Bound states of a tree with five attractive vertices and three leads

The wires are BC of length 1; CF, DE of length 2; AB, AD of length 3. Half-infinite leads start at A, C and F. A continuous ψ has the energy ∫ψ′² + Σαψ(vertex)², with α = −2 at A and B; α = −1 at D, E and F; α = 0 at C. Count the levels λ = −κ² below the continuum, and bound them.

Bounds on λ and κ are rounded outwards (lower ones down, upper ones up), and for the supersolution κ coth κℓ is rounded down and κ/sinh κℓ up. Percentages and factors come from the printed bounds, and are rounded up.

For given vertex values, named after the vertices, the least energy is approached with ψ linear on the wires and nearly constant on the leads:

−4A²/3 − 2B²/3 + 3C²/2 − D²/6 − E²/2 − F²/2 − 2AB/3 − 2AD/3 − 2BC − CF − DE
= −(1/2)(E + D)² + (1/3)(D − A)² − (5/3)(A + B/5)² − (3/5)(B + 5C/3)² + (19/6)(C − 3F/19)² − (11/19)F².

With four negative squares, there are exactly four negative levels.

Cutting every wire at its midpoint lowers all levels, and forcing ψ = 0 at a vertex's neighbours raises the lowest. Either way, each attractive vertex is left at the centre of a star, whose κ solves one equation.

vertex | cut star | pinned star
A | κ[1 + 2 tanh(3κ/2)] = 2, κ ≤ 0.761 | κ[1 + 2 coth(3κ)] = 2, κ ≥ 0.648
B | κ[tanh(κ/2) + tanh(3κ/2)] = 2, κ ≤ 1.304 | κ[coth(κ) + coth(3κ)] = 2, κ ≥ 0.787
D | κ[tanh(κ) + tanh(3κ/2)] = 1, κ ≤ 0.714 | κ[coth(2κ) + coth(3κ)] = 1, κ ≥ 0.323
E | κ[tanh(κ)] = 1, κ ≤ 1.2 | κ[coth(2κ)] = 1, κ ≥ 0.957
F | κ[1 + tanh(κ)] = 1, κ ≤ 0.64 | κ[1 + coth(2κ)] = 1, κ ≥ 0.398

So −1.71 ≤ λ₁ ≤ −0.915.

For given vertex values, the least energy plus κ²∫ψ² is a quadratic form. Its matrix Q has the diagonal α + κ×(leads) + Σκ coth κℓ and the off-diagonals −κ/sinh κℓ. At κ = 1.04, (κ coth κℓ, κ/sinh κℓ) is (1.336, 0.841) for ℓ = 1; (1.072, 0.264) for ℓ = 2; (1.044, 0.093) for ℓ = 3. Rounded down and applied to (1, 3, 1, 5, 20, 1), Q gives

A: 1.128×1 − 0.093×(3 + 5) = 0.384
B: 0.380×3 − 0.093×1 − 0.841×1 = 0.206
C: 3.448×1 − 0.841×3 − 0.264×1 = 0.661
D: 1.116×5 − 0.093×1 − 0.264×20 = 0.207
E: 0.072×20 − 0.264×5 = 0.12
F: 1.112×1 − 0.264×1 = 0.848

Such a positive vector with no negative row (a supersolution) makes Q positive semidefinite, so λ₁ ≥ −1.0816. In general Q has one negative pivot for each level below −κ². Take the pivots from A to F.

At κ = 1.032 they are 1.10, 0.360, 1.46, 1.09, 0.00096, 1.05, and at 1.031 the negative one is E's −0.00019, so −1.0651 ≤ λ₁ ≤ −1.0629.
At κ = 0.956 they are 0.880, 0.236, 0.094, 0.921, −0.092, 0.064, and at 0.955 the negative ones are E's −0.094 and F's −0.29, so −0.9140 ≤ λ₂ ≤ −0.9120.
At κ = 0.64 they are −0.024, 1.35, 1.87, −0.428, 0.095, 0.0042, and at 0.639 the negative ones are A's −0.027, D's −0.49 and F's −0.26, so −0.4096 ≤ λ₃ ≤ −0.4083.
At κ = 0.426 they are −0.579, −0.328, 4.97, 0.245, −1.19, 0.00060, and at 0.425 the negative ones are A's −0.58, B's −0.33, E's −1.2 and F's −0.0011, so −0.18148 ≤ λ₄ ≤ −0.18062.

Against those upper bounds, κ² of the deepest cut stars overstates the binding energies by at most 60%, 58%, 42% and a factor of 2.9, and the supersolution, with κ set just above the numerical ground state's, overstates the first by at most 1.8%.

With R the inverse of the zero-energy form's matrix, changing one α by −1/Rᵥᵥ makes that form singular, and a level passes through zero.

vertex | α | Rᵥᵥ | the count becomes
A | −2 | −7/11 | 3 for α ≥ −3/7 ≈ −0.429
B | −2 | −10/11 | 3 for α ≥ −9/10 ≈ −0.900
C | 0 | 3/11 | 5 for α < −11/3
D | −1 | 26/11 | 5 for α < −37/26 ≈ −1.42
E | −1 | 4/11 | 5 for α < −15/4
F | −1 | −19/11 | 3 for α ≥ −8/19 ≈ −0.421